Raising a lower bound with batches of operators: 10 electrons in 7 orbitals of SeS at 1.79 Å

SeS, with its nuclei 1.79 Å apart along z. We keep 10 electrons in 7 delocalized ROHF/def2-TZVP orbitals of the triplet, named by their main parts, and freeze the other 40. Filled in the mean field: 1 = sp(S) + σ(Se–S), 2 = sp(S) − σ(Se–S), 3 = πx(Se–S), 4 = πy(Se–S). Half filled: 5 = πx*(Se–S), 6 = πy*(Se–S). Empty: 7 = σ*(Se–S).

Let a_p and b_p remove an up and a down electron from orbital p, and E_pq = a_p†a_q + b_p†b_q. Then H = Σ h_pq E_pq + ½ Σ (pq|rs) (E_pq E_rs − δ_qr E_ps) is defined by these rounded integrals, with h_pq = h_qp and (pq|rs) = (qp|rs) = (rs|pq). Any others are set to zero. That can drop small repulsion integrals, apart from their mean field, which we add to h. With that and the rounding, this H is only a model of the active space. Energies are in millihartree.
h11 = −4704, h22 = −3917, h33 = −3662, h44 = −3662, h55 = −3163, h66 = −3163, h77 = −3238, h12 = 173, h17 = 343, h27 = 72, h35 = 274, h46 = 274
(11|11) = 570, (11|22) = 445, (11|33) = 428, (11|44) = 428, (11|55) = 356, (11|66) = 356, (11|77) = 442, (22|22) = 486, (22|33) = 360, (22|44) = 360, (22|55) = 332, (22|66) = 332, (22|77) = 373, (33|33) = 388, (33|44) = 354, (33|55) = 345, (33|66) = 318, (33|77) = 365, (44|44) = 388, (44|55) = 318, (44|66) = 345, (44|77) = 365, (55|55) = 339, (55|66) = 309, (55|77) = 332, (66|66) = 339, (66|77) = 332, (77|77) = 396
(12|12) = 91, (13|13) = 68, (14|14) = 68, (15|15) = 24, (16|16) = 24, (17|17) = 66, (23|23) = 24, (24|24) = 24, (25|25) = 33, (26|26) = 33, (27|27) = 54, (34|34) = 17, (35|35) = 92, (36|36) = 10, (37|37) = 20, (45|45) = 10, (46|46) = 92, (47|47) = 20, (56|56) = 15, (57|57) = 18, (67|67) = 18
(11|12) = −64, (11|17) = −74, (11|27) = −11, (11|35) = −54, (11|46) = −54, (22|12) = 37, (22|17) = −33, (22|27) = 48, (22|35) = −79, (22|46) = −79, (33|12) = −32, (33|17) = −32, (33|27) = −20, (33|35) = −19, (33|46) = −17, (44|12) = −32, (44|17) = −32, (44|27) = −20, (44|35) = −17, (44|46) = −19, (55|17) = −12, (55|27) = −15, (66|17) = −12, (66|27) = −15, (77|12) = −46, (77|17) = −27, (77|27) = −20
(12|17) = −10, (12|27) = 50, (12|35) = −50, (12|46) = −50, (13|15) = −27, (13|25) = −32, (13|57) = 25, (14|16) = −27, (14|26) = −32, (14|67) = 25, (15|23) = −17, (15|25) = 20, (15|37) = 15, (16|24) = −17, (16|26) = 20, (16|47) = 15, (17|27) = −21, (17|35) = 48, (17|46) = 48, (23|25) = −17, (24|26) = −17, (27|35) = −44, (27|46) = −44, (34|56) = 13, (35|46) = 72, (36|45) = 10

E₀ is the lowest energy of this finite-basis H for 10 electrons with total spin 1. ⟨H⟩ is linear in the moments γ_pq = ⟨E_pq⟩ and Γ(pq|rs) = ⟨E_pq E_rs⟩ − δ_qr γ_ps, the spin-free one- and two-electron reduced density matrices (RDMs). As H is real, we can take the state to be real, with γ_pq = γ_qp and Γ(pq|rs) = Γ(rs|pq) = Γ(qp|sr). Minimizing ⟨H⟩ over all values of the moments that meet a chosen set of necessary conditions is a semidefinite program, and gives a lower bound (the variational 2-RDM method, or bootstrap).

Our operators are the excitations E_pq, the triplet excitations M_pq = √6 b_p†a_q, the singlet pairs S_pq = b_q a_p + b_p a_q, the triplet pairs T_pq = √6 a_q a_p, the hole pairs S† and T†, and c_p = √2 a_p and c†. The square roots only clear fractions. Averaging a state over all directions of its spin leaves γ and Γ unchanged, so we always do so, for trial states too. Then γ and Γ determine the averages of our operators' products.

The N-representability conditions that we impose are:
- Sum rules, two for the number of electrons and one for the total spin: Σ γ_pp = 10, Σ_r Γ(pq|rr) = 9γ_pq and Σ Γ(pq|qp) = −34.
- Box bounds: 0 ≤ γ_pp ≤ 2, 0 ≤ Γ(pp|qq) ≤ 4, and any other γ is within ±1 and Γ within ±2.
- ⟨A†A⟩ ≥ 0 for each single operator A above.
- The square O†O has ⟨O†O⟩ ≥ 0 for every real combination O of the operators in a chosen basis, so that their moment matrix ⟨A†B⟩ is positive semidefinite. It has a block for each type of operator, and the constant 1 counts as type E. Complete blocks give the P (S, T), Q (S†, T†) and G (E, M) conditions.

This H is small enough to diagonalize, so we do that first. To make a trial state, we take the main kets of the exact lowest state, and optimize and round their amplitudes. This trial state, which we don't normalize, gives an upper bound. In its kets, pq creates the singlet pair a_p†b_q† + a_q†b_p†, pp creates a_p†b_p†, and a lone p creates a_p†.
ψ = 100|11 22 33 44 5 6⟩ − 11|11 22 55 66 3 4⟩ + 4|11 27 33 66 4 5⟩ − 4|11 27 44 55 3 6⟩ − 3|11 33 44 77 5 6⟩ − 3|22 33 44 77 5 6⟩ − 2|11 22 33 77 5 6⟩ − 2|11 22 44 77 5 6⟩ − 2|17 22 33 66 4 5⟩ + 2|17 22 44 55 3 6⟩ + |11 55 66 77 3 4⟩ − |12 33 44 77 5 6⟩ + |13 22 44 55 6 7⟩ − |14 22 33 66 5 7⟩
Its energy is U ≈ −22110.804, and its correlation energy, counted from its first ket, is 23. The orbitals hold 2.00, 1.99, 1.98, 1.98, 1.02, 1.02 and 0.01 electrons. By the gap we mean U minus the lower bound, and by a gain or loss a rise or fall of the lower bound. We also solve with complete blocks beforehand, and use that bound and E₀ to judge our progress and decide when to stop.

We start from 56 operators, and add 18 by a quick search that, after each solve, takes the candidate with the highest estimated gain per operator. That gives this basis:
Complete blocks: S, S†
Block E: E11, E17, E21, E22, E27, E35, E46, E53, E55, E64, E66, E71, E72, E77
Block T†: T12†, T17†, T35†, T46†
The bound is then −22129.75.

For a large molecule, one solve for each operator is too slow, so here we add batches of up to 8. A candidate is an operator or small group that would give its block a negative eigenvalue at the minimizer, and its square is that of the lowest eigenvector. In each round we shortlist up to 80 candidates, by cheap estimates that use ψ. Choices are made before rounding, and ties or very near ties are broken arbitrarily. Gains, losses and computed bounds follow from the rounded gaps, so a very small gain or loss shows as zero. Moments, matrix entries, weights and other diagnostics are each rounded from unrounded values, so they can disagree in the last digits, or show as zero when small. Numbers are computed in floating point unless they are called proved. Proved bounds are rounded outwards, and the windows between them come from the printed numbers, as do percentages. By the minimizer we mean the optimal moments, taken near their analytic centre if they aren't unique.

If a square averages to −v at the minimizer, forcing it up to zero should raise the bound by about kv²/2, where k is its stiffness. A new operator often gains more than that, since it allows other squares too. One extra solve gives the stiffness of every square: 1/k = gᵀ(∇²Φ)⁻¹g, where g is the gradient of that average with respect to the independent moments, and Φ = −μ Σ log det is the interior-point solver's barrier, summed over the blocks and scalar inequalities, at the central path's point with μ = gap/200.

Candidates can overlap, if they push the minimizer the same way. With C_ij = g_iᵀ(∇²Φ)⁻¹g_j, the overlap of two is C_ij/√(C_ii C_jj), and a batch's joint estimate is the maximum of w·v − wᵀCw/2 over weights w ≥ 0. We fill batches in several ways: by violation per operator, by estimate per operator, by whatever adds most to the joint estimate per operator, and by estimate within each of the two most promising blocks, if that gives a full batch that is new. To offset the factors √6, we divide the violations in blocks M, T and T† by 3 before comparing them. We then solve again for each batch and keep the best. The gains of single candidates and pairs are shown only for comparison, and the pairs are mostly those with the lowest and highest overlaps.

The dual solution is a certificate: it writes ⟨H⟩ as the bound plus nonnegative terms, such as weighted squares. A term's slack is its value in ψ, so the slacks add up to the gap and show where the bound, or ψ, falls short. In a tight certificate, an operator's square can therefore have a large weight only if the operator nearly annihilates ψ. A certificate's split into squares isn't unique, so squares that we quote in different places can come from different splits.

Round 1. The gap is 18.95.
The candidates in any of the batches:
add | lowest eigenvector of the enlarged matrix | eigenvalue −v | eigenvector's square in ψ | k | kv²/2 | gain
1 | 0.4 E35 + 0.4 E46 − 0.2 E22 + 0.7 + … | −0.14 | 0.016 | 360 | 3.5 | 8.08
E12 | 0.7 E12 − 0.4 E35 − 0.4 E46 − 0.2 E11 + … | −0.050 | 0.0052 | 580 | 0.73 | 2.55
E33 | 0.6 E33 + 0.6 E46 + 0.3 E64 − 0.3 E22 + … | −0.72 | 0.080 | 3.0 | 0.78 | 6.48
E34, E36 | 0.7 E36 − 0.7 E34 | −0.49 | 0.009 | 11 | 1.3 | 2.87
E43, E45 | 0.7 E45 − 0.7 E43 | −0.49 | 0.009 | 11 | 1.3 | 2.87
E44 | 0.6 E44 + 0.6 E35 + 0.3 E53 − 0.3 E22 + … | −0.72 | 0.080 | 3.0 | 0.78 | 6.48
M14, M16 | 0.7 M14 + 0.7 M16 | −0.17 | 0.010 | 98 | 1.4 | 2.38
T13†, T15† | 0.7 T13† − 0.7 T15† | −0.36 | 0.003 | 25 | 1.6 | 3.07
T15†, T25† | 0.7 T15† + 0.7 T25† | −0.12 | 0.002 | 140 | 1.0 | 1.28
T23†, T25† | 0.7 T25† − 0.7 T23† | −0.37 | 0.006 | 22 | 1.5 | 2.37
T27† | 0.7 T27† + 0.7 T17† − 0.2 T12† | −0.031 | 0.0003 | 460 | 0.22 | 0.46
T34†, T36† | 0.7 T34† + 0.7 T36† | −1.0 | 0.02 | 2.7 | 1.4 | 2.45
T34†, T36†, T45† | 0.7 T34† + 0.5 T36† − 0.5 T45† | −1.4 | 0.02 | 2.9 | 2.8 | 6.06
Some pairs of them:
one | other | overlap | gain from both
1 | T34†, T36†, T45† | 0.99 | 8.08
E33 | E44 | −0.44 | 8.08
E34, E36 | T34†, T36† | 0.99 | 2.87
E43, E45 | M14, M16 | −0.12 | 5.28
The batches:
filled by | candidates | sum of estimates | joint estimate | gain
most violated | E33; E44; E34, E36; E43, E45; T34†, T36† | 5.56 | 3.0 | 8.12
highest estimates | 1; T34†, T36†, T45†; T13†, T15†; E33; E44 | 9.46 | 3.4 | 8.08
best joint estimate | 1; E12; T15†, T25†; M14, M16; E33; E44 | 8.19 | 4.9 | 9.46
block E only | 1; E33; E44; E12; E34, E36; E43, E45 | 8.39 | 4.3 | 9.51
block T† only | T34†, T36†, T45†; T13†, T15†; T23†, T25†; T27† | 6.12 | 3.2 | 7.80
We keep the constant, E12, E33, E34, E36, E43, E44 and E45. The sum E33 + E55 counts the electrons in πx(Se–S) and πx*(Se–S) together, and that number fluctuates much less than its parts: its variance is 0.0016 in ψ, against 0.018 for E33 alone. The new certificate has E33 in the square of E27 + 0.59 E12 + 0.23 E21 − 0.23 E33 + 1.2 + …, with weight 115, and its cross terms with E33 supply −43 of the coefficient −64 of Γ(12|33) in ⟨H⟩.

Round 2. The gap is 9.44.
Slack in each block or other part of the certificate, leaving out any that rounds to zero: single operators 2.2, E 2.6, S 0.7, S† 3.8, T† 0.1.
The off-diagonal moments that lower the minimizer's energy most, relative to ψ, are γ17 = −0.006 (0.000 in ψ; coefficient 686 in ⟨H⟩, counting every term with this moment), Γ(35|46) = −0.131 (−0.108 in ψ; coefficient 144 in ⟨H⟩), Γ(27|27) = −0.11 (−0.06 in ψ; coefficient 54 in ⟨H⟩) and γ12 = −0.002 (0.005 in ψ; coefficient 346 in ⟨H⟩).
The candidates in any of the batches:
add | eigenvector | −v | in ψ | k | kv²/2 | gain
E37, E52 | E37 + 0.1 E52 | −0.012 | 0.0057 | 2100 | 0.15 | 0.37
E37, E52, E73 | E37 + 0.1 E52 + 0.06 E73 | −0.018 | 0.0076 | 260 | 0.04 | 0.43
E37, E73 | E37 + 0.06 E73 | −0.0065 | 0.0046 | 9300 | 0.20 | 0.29
E47, E62 | E47 + 0.1 E62 | −0.012 | 0.0057 | 2100 | 0.15 | 0.37
E47, E74 | E47 + 0.06 E74 | −0.0065 | 0.0046 | 9300 | 0.20 | 0.29
E54 | E36 − 0.2 E45 − 0.1 E54 + 0.07 E34 + … | −0.014 | 0.0013 | 2400 | 0.24 | 0.23
E56 | 0.6 E34 − 0.5 E43 + 0.4 E56 − 0.4 E45 + … | −0.00089 | 0.0038 | 3600 | <0.01 | 0.00
E63 | E45 − 0.2 E36 − 0.1 E63 + 0.07 E43 + … | −0.014 | 0.0013 | 2400 | 0.24 | 0.23
E65 | 0.6 E43 − 0.5 E34 + 0.4 E65 − 0.4 E36 + … | −0.00089 | 0.0038 | 3600 | <0.01 | 0.00
M11, M22, M77 | 0.8 M77 + 0.5 M22 + 0.3 M11 | −0.037 | 0.0031 | 1300 | 0.89 | 1.66
M27, M72 | M27 − 0.05 M72 | −0.018 | 0.0043 | 1600 | 0.26 | 0.46
T27† | 0.7 T27† − 0.7 T17† + 0.04 T12† | −0.034 | 0.0003 | 550 | 0.32 | 0.39
Some pairs of them:
one | other | overlap | gain from both
E37, E52, E73 | E65 | 0.03 | 0.43
E56 | E63 | −0.45 | 0.47
E56 | E65 | 0.72 | 0.01
M11, M22, M77 | M27, M72 | 0.50 | 1.70
The batches:
filled by | candidates | sum of estimates | joint estimate | gain
most violated | E54; E63; T27†; E37, E52, E73; E47, E62 | 0.99 | 0.81 | 2.31
highest estimates | T27†; M11, M22, M77; E54; E63; M27, M72 | 1.95 | 1.2 | 2.10
best joint estimate | T27†; M11, M22, M77; E54; E63; E37, E52 | 1.84 | 1.4 | 2.45
block E only | E54; E63; E37, E73; E47, E74; E56; E65 | 0.88 | 0.91 | 1.96
We keep E37, E52, E54, E63, M11, M22, M77 and T27†. To see why E37 and E52 go together, note that E37|11 27 44 55 3 6⟩ = E52|11 22 33 44 5 6⟩. These kets have amplitudes −4 and 100 in ψ, so they cancel in E37 + 0.04 E52. Its square averages to 0.0010 in ψ, against 0.0025 for E37 alone. The new certificate has E52 in the square of E37 + 0.06 E52, with weight 58.

Round 3. The gap is 6.99.
The candidates in any of the batches:
add | eigenvector | −v | in ψ | k | kv²/2 | gain
E25 | 0.7 E25 − 0.7 E37 − 0.04 E52 | −0.0040 | 0.0027 | 2900 | 0.02 | 0.01
E32, E57 | 0.8 E57 − 0.5 E32 − 0.4 E37 + … | −0.013 | 0.0022 | 1800 | 0.15 | 0.62
E47, E62 | E47 + 0.1 E62 | −0.013 | 0.0065 | 1800 | 0.15 | 0.38
E47, E62, E74 | E47 + 0.1 E62 + 0.05 E74 | −0.018 | 0.0071 | 1700 | 0.28 | 0.59
E47, E74 | E47 + 0.05 E74 | −0.0046 | 0.0033 | 15000 | 0.16 | 0.20
E51 | E37 + 0.05 E52 + 0.04 E51 | −0.0018 | 0.0038 | 24000 | 0.04 | 0.08
E56 | 0.7 E56 + 0.6 E34 − 0.3 E43 − 0.1 E45 + … | −0.0035 | 0.00056 | 5300 | 0.03 | 0.13
E65 | 0.7 E65 + 0.7 E43 − 0.3 E34 − 0.1 E36 + … | −0.0030 | 0.00063 | 5500 | 0.02 | 0.11
E73 | E37 + 0.05 E52 + 0.05 E73 | −0.0046 | 0.0020 | 14000 | 0.15 | 0.21
M14, M24 | 0.9 M14 + 0.4 M24 | −0.011 | 0.0036 | 3200 | 0.19 | 0.26
T15†, T37† | 0.9 T15† + 0.4 T37† | −0.010 | 0.0031 | 5800 | 0.29 | 0.39
T16†, T47† | 0.9 T16† + 0.4 T47† | −0.0093 | 0.0027 | 7000 | 0.30 | 0.38
Some pairs of them:
one | other | overlap | gain from both
E47, E62 | M14, M24 | 0.42 | 0.51
E51 | T16†, T47† | −0.24 | 0.45
E56 | E65 | 0.44 | 0.27
E73 | T15†, T37† | −0.14 | 0.62
The batches:
filled by | candidates | sum of estimates | joint estimate | gain
most violated | E47, E62; E32, E57; E73; E25; E56; E65 | 0.52 | 0.49 | 1.43
highest estimates | T15†, T37†; T16†, T47†; E73; M14, M24; E51 | 0.97 | 1.0 | 1.29
best joint estimate | T15†, T37†; E73; T16†, T47†; E47, E74; E51 | 0.94 | 1.1 | 1.46
block E only | E73; E47, E62, E74; E32, E57; E51; E56 | 0.65 | 0.58 | 1.68
We keep E32, E47, E51, E56, E57, E62, E73 and E74. Note that E37|11 22 44 77 5 6⟩ = E73|11 22 33 44 5 6⟩. These kets have amplitudes −2 and 100 in ψ, so they cancel in E37 + 0.02 E73. Its square averages to 0.0018 in ψ, against 0.0025 for E37 alone. The new certificate has E73 in the square of E37 + 0.12 E57 + 0.05 E52 + 0.04 E73 + …, with weight 67, and its cross terms with E73 supply 4.7 of the coefficient 20 of Γ(37|37) in ⟨H⟩.

Round 4. The gap is 5.31.
Terms with most slack, taking at most one from each block: the square of E46 + 0.98 E35 − 0.81 E27 + 0.81 + … with weight 105 has 0.8; the square of S16† − 0.65 S26† + 0.29 S47† + 0.1 S14† + … with weight 58 has 0.6.
Off the diagonal, the energy is lowered most by γ17 = −0.006 (0.000 in ψ; coefficient 686 in ⟨H⟩), Γ(22|46) = 0.021 (0.000 in ψ; coefficient −158 in ⟨H⟩), Γ(22|35) = 0.019 (0.000 in ψ; coefficient −158 in ⟨H⟩) and Γ(35|46) = −0.125 (−0.108 in ψ; coefficient 144 in ⟨H⟩).
The candidates in any of the batches:
add | eigenvector | −v | in ψ | k | kv²/2 | gain
E15 | 0.9 E37 + 0.4 E15 − 0.1 E57 + 0.1 E32 + … | −0.0015 | 0.0027 | 23000 | 0.03 | 0.05
E16 | 0.9 E47 + 0.4 E16 + 0.04 E62 + 0.04 E74 | −0.0010 | 0.0016 | 29000 | 0.01 | 0.03
E25 | 0.8 E25 − 0.4 E37 + 0.3 E57 − 0.2 E32 + … | −0.0024 | 0.0040 | 4200 | 0.01 | 0.02
E31 | 0.9 E57 + 0.4 E31 + 0.2 E37 − 0.1 E32 + … | −0.0048 | 0.0031 | 8500 | 0.10 | 0.20
E41, E42, E67 | 0.9 E67 − 0.4 E42 + 0.2 E41 − 0.2 E47 + … | −0.012 | 0.0013 | 3000 | 0.22 | 0.70
E42, E67 | 0.8 E67 − 0.5 E42 − 0.3 E47 + … | −0.010 | 0.0021 | 2200 | 0.11 | 0.49
E61 | E47 + 0.05 E62 + 0.04 E61 + 0.03 E74 | −0.0016 | 0.0030 | 35000 | 0.04 | 0.08
E65 | 0.7 E65 + 0.6 E43 − 0.3 E34 − 0.2 E36 + … | −0.0019 | 0.00028 | 7700 | 0.01 | 0.07
M12 | 0.7 M11 + 0.5 M77 − 0.4 M12 + 0.08 M22 | −0.0015 | 0.0022 | 11000 | 0.01 | 0.03
M17, M35, M64, M71 | 0.9 M17 − 0.3 M35 − 0.06 M64 − 0.03 M71 + … | −0.015 | 0.0091 | 3100 | 0.35 | 0.46
M17, M64, M71 | M17 − 0.06 M77 − 0.04 M64 − 0.04 M22 + … | −0.0085 | 0.0048 | 6600 | 0.24 | 0.25
M21 | 0.9 M11 + 0.3 M77 + 0.2 M21 + 0.2 M22 | −0.0012 | 0.0015 | 19000 | 0.01 | 0.08
M33 | 0.8 M11 + 0.5 M77 + 0.3 M22 + 0.2 M33 | −0.0025 | 0.0040 | 19000 | 0.06 | 0.13
M44 | 0.8 M11 + 0.5 M77 + 0.3 M22 + 0.2 M44 | −0.0023 | 0.0042 | 19000 | 0.05 | 0.08
T13†, T23† | 0.7 T13† − 0.7 T23† | −0.014 | 0.0054 | 1500 | 0.15 | 0.12
T15†, T25† | 0.9 T15† + 0.5 T25† | −0.013 | 0.0016 | 3600 | 0.30 | 0.25
Some pairs of them:
one | other | overlap | gain from both
E15 | E16 | −0.47 | 0.15
E15 | E25 | 0.46 | 0.08
E25 | E41, E42, E67 | −0.01 | 0.73
E31 | M17, M35, M64, M71 | 0.61 | 0.55
The batches:
filled by | candidates | sum of estimates | joint estimate | gain
most violated | E42, E67; E31; E25; T13†, T23†; T15†, T25† | 0.67 | 0.48 | 1.09
highest estimates | T15†, T25†; E31; M17, M35, M64, M71; M33 | 0.81 | 0.56 | 0.77
best joint estimate | T15†, T25†; M17, M64, M71; E41, E42, E67 | 0.76 | 0.76 | 1.29
block E only | E31; E41, E42, E67; E61; E15; E65; E16 | 0.41 | 0.52 | 1.30
block M only | M17, M35, M64, M71; M33; M44; M21; M12 | 0.48 | 0.42 | 0.65
We keep E15, E16, E31, E41, E42, E61, E65 and E67.

Round 5. The gap is 4.01.
Slack by part: single operators 0.18, E 2.29, M 0.18, S 0.13, S† 1.16, T† 0.07.
The candidates in any of the batches:
add | eigenvector | −v | in ψ | k | kv²/2 | gain
E13, E23 | 0.8 E13 + 0.6 E23 − 0.09 E32 − 0.07 E31 + … | −0.0038 | 0.0011 | 14000 | 0.10 | 0.10
E25 | 0.8 E25 − 0.5 E15 + 0.06 E37 + 0.04 E57 + … | −0.0034 | 0.0079 | 5100 | 0.03 | 0.04
E26 | 0.8 E26 − 0.5 E16 + 0.06 E47 + 0.04 E67 + … | −0.0034 | 0.0079 | 5100 | 0.03 | 0.04
M12 | 0.7 M11 + 0.5 M77 − 0.4 M12 + 0.06 M22 | −0.0015 | 0.0023 | 19000 | 0.02 | 0.08
M17, M53, M64, M71 | M17 − 0.04 M53 − 0.04 M64 + 0.04 M11 + … | −0.011 | 0.0054 | 8200 | 0.50 | 0.46
M21 | 0.9 M11 + 0.3 M77 + 0.2 M21 + 0.2 M22 | −0.0013 | 0.0017 | 30000 | 0.03 | 0.12
M33 | 0.8 M11 + 0.5 M77 + 0.3 M22 + 0.2 M33 | −0.0023 | 0.0042 | 25000 | 0.07 | 0.14
M44 | 0.8 M11 + 0.5 M77 + 0.3 M22 + 0.2 M44 | −0.0023 | 0.0042 | 25000 | 0.07 | 0.14
T14†, T24† | 0.7 T14† − 0.7 T24† | −0.013 | 0.0054 | 2400 | 0.20 | 0.20
T16†, T26† | 0.9 T16† + 0.5 T26† | −0.011 | 0.0016 | 6500 | 0.39 | 0.31
Some pairs of them:
one | other | overlap | gain from both
E25 | E26 | −0.31 | 0.12
E26 | T14†, T24† | 0.42 | 0.21
M17, M53, M64, M71 | T16†, T26† | 0.10 | 0.65
T14†, T24† | T16†, T26† | 0.45 | 0.36
The batches:
filled by | candidates | sum of estimates | joint estimate | gain
most violated | E25; E26; T14†, T24†; T16†, T26†; E13, E23 | 0.75 | 0.59 | 0.57
highest estimates | T16†, T26†; M17, M53, M64, M71; T14†, T24† | 1.09 | 0.90 | 0.72
best joint estimate | T16†, T26†; M17, M53, M64, M71; E13, E23 | 0.99 | 1.0 | 0.70
block M only | M17, M53, M64, M71; M33; M44; M21; M12 | 0.69 | 0.54 | 0.66
We keep M17, M53, M64, M71, T14†, T16†, T24† and T26†. Note that M17|22 33 44 77 5 6⟩ = −M71|11 22 33 44 5 6⟩. These kets have amplitudes −3 and 100 in ψ, so they cancel in M17 − 0.03 M71. Its square averages to 0.0013 in ψ, against 0.0064 for M17 alone. The new certificate has M71 in the square of M17 + 0.15 M77 + 0.14 M11 − 0.03 M71 + …, with weight 63, and its cross terms with M71 supply 12 of the coefficient 66 of Γ(17|17) in ⟨H⟩.

Round 6. The gap is 3.29.
Terms with most slack: the square of E35 + 0.94 E46 − 0.82 E27 + 0.76 E17 + … with weight 115 has 0.6; the square of S22† + 0.8 S11† + 0.64 S33† + 0.63 S44† + … with weight 38 has 0.22.
The candidates in any of the batches:
add | eigenvector | −v | in ψ | k | kv²/2 | gain
E13, E23 | 0.8 E13 + 0.6 E23 − 0.09 E37 − 0.08 E31 + … | −0.0029 | 0.0011 | 13000 | 0.05 | 0.06
E23 | 0.9 E37 + 0.3 E15 − 0.3 E57 − 0.06 E23 + … | −0.000043 | 0.0016 | 250000 | <0.01 | 0.00
E25 | 0.8 E25 − 0.5 E15 + 0.09 E57 − 0.06 E37 + … | −0.0024 | 0.0077 | 4300 | 0.01 | 0.01
E26 | 0.8 E47 + 0.6 E26 + 0.3 E16 + 0.05 E41 + … | −0.0015 | 0.0020 | 15000 | 0.02 | 0.05
M27 | 0.9 M17 + 0.4 M27 − 0.06 M22 − 0.04 M77 + … | −0.0033 | 0.0020 | 10000 | 0.05 | 0.22
M35 | 0.9 M17 + 0.3 M77 + 0.2 M22 − 0.2 M35 + … | −0.0013 | 0.0038 | 18000 | 0.02 | 0.05
M37, M51, M52, M73 | M37 − 0.04 M51 + 0.04 M52 − 0.03 M73 | −0.012 | 0.0018 | 1100 | 0.08 | 0.11
M46 | M17 + 0.1 M77 + 0.1 M11 − 0.1 M46 + … | −0.00058 | 0.0032 | 46000 | 0.01 | 0.02
M72 | M17 + 0.04 M11 − 0.04 M22 + 0.011 M72 + … | −0.00078 | 0.0021 | 90000 | 0.03 | 0.04
T13†, T23† | 0.7 T13† − 0.7 T23† | −0.0094 | 0.0054 | 2000 | 0.09 | 0.09
T15†, T25† | 0.8 T15† + 0.5 T25† | −0.0084 | 0.0015 | 5400 | 0.19 | 0.14
T23†, T57† | T23† + 0.04 T57† | −0.0049 | 0.00021 | 10000 | 0.12 | 0.08
T67† | 0.9 T24† − 0.3 T14† + 0.05 T16† + 0.04 T67† + … | −0.0054 | 0.00021 | 7500 | 0.11 | 0.10
Some pairs of them:
one | other | overlap | gain from both
E13, E23 | T13†, T23† | 0.82 | 0.10
E13, E23 | T15†, T25† | 0.52 | 0.14
M27 | T13†, T23† | −0.55 | 0.41
M46 | T15†, T25† | −0.09 | 0.16
The batches:
filled by | candidates | sum of estimates | joint estimate | gain
most violated | E25; T67†; T13†, T23†; E26; E13, E23; M27 | 0.33 | 0.40 | 0.53
highest estimates | T67†; T15†, T25†; T23†, T57†; M27; M72; E26 | 0.52 | 0.50 | 0.59
best joint estimate | T67†; T15†, T25†; M72; T23†, T57†; M27; E23 | 0.50 | 0.50 | 0.59
block M only | M27; M72; M37, M51, M52, M73; M35; M46 | 0.19 | 0.17 | 0.43
We keep E26, M27, M72, T15†, T23†, T25†, T57† and T67†. The operator E26 + 1.4 E16 puts an electron into the combination of orbitals φ2 + 1.4φ1 (where φ_p is orbital p), which already holds 2.00 electrons. So its square averages to only 0.0018 in ψ, against 0.0059 for E26 alone. The new certificate has E26 in the square of E47 + 0.45 E16 + 0.37 E67 + 0.11 E26 + …, with weight 69, and its cross terms with E26 supply 6.9 of the coefficient 40 of Γ(16|62) in ⟨H⟩.

With 48 operators added, the bound is −22113.504 and the gap is 2.700. We stop here, because little is left to gain in this way.

To judge what completing one block would gain, we can add up kv²/2 over the negative eigenvectors that it would have at the last minimizer:
block | lowest eigenvalue | Σ kv²/2 | gain
E | −0.0015 | 0.031 | 0.090
M | −0.010 | 0.13 | 0.183
T | 0.0080 | 0 | 0.000
T† | −0.0052 | 0.10 | 0.197
Completing every block, which gives all of P, Q and G, would leave a gap of 2.354. Adding the T1 and T2 conditions as well, ⟨O†O + OO†⟩ ≥ 0 for every cubic O, would leave 0.677.

The sum-of-squares certificate for the conditions that we chose, rounded to rational numbers and verified in exact arithmetic, proves E₀ ≥ −22113.505. These are some of its main squares:
weight | operator | slack
256 | E17 − 0.56 E27 + 0.18 E46 + 1.07 + … | 0.22
174 | S17† + 0.64 S27† − 0.16 S11† + 0.09 S22† + … | 0.01
142 | E35 + 0.58 E46 − 0.35 E27 − 1.35 + … | 0.38
106 | M17 + 0.33 M27 + 0.1 M11 + 0.07 M77 + … | 0.12
96 | S22† + 0.33 S11† + 0.07 S66† + 0.07 S55† + … | 0.11
90 | E46 − 0.24 E27 + 0.23 E55 − 0.82 + … | 0.14
Since E17 puts an electron into the nearly full sp(S) + σ(Se–S), it nearly annihilates ψ, and its square averages to only 0.0068 there.

With the trial state, we have proved −22113.505 ≤ E₀ ≤ −22110.804, a window of 2.701, or 12% of ψ's correlation energy. Our earlier diagonalization gave E₀ ≈ −22111.195, so the lower bound is off by 2.310 and the upper by 0.391.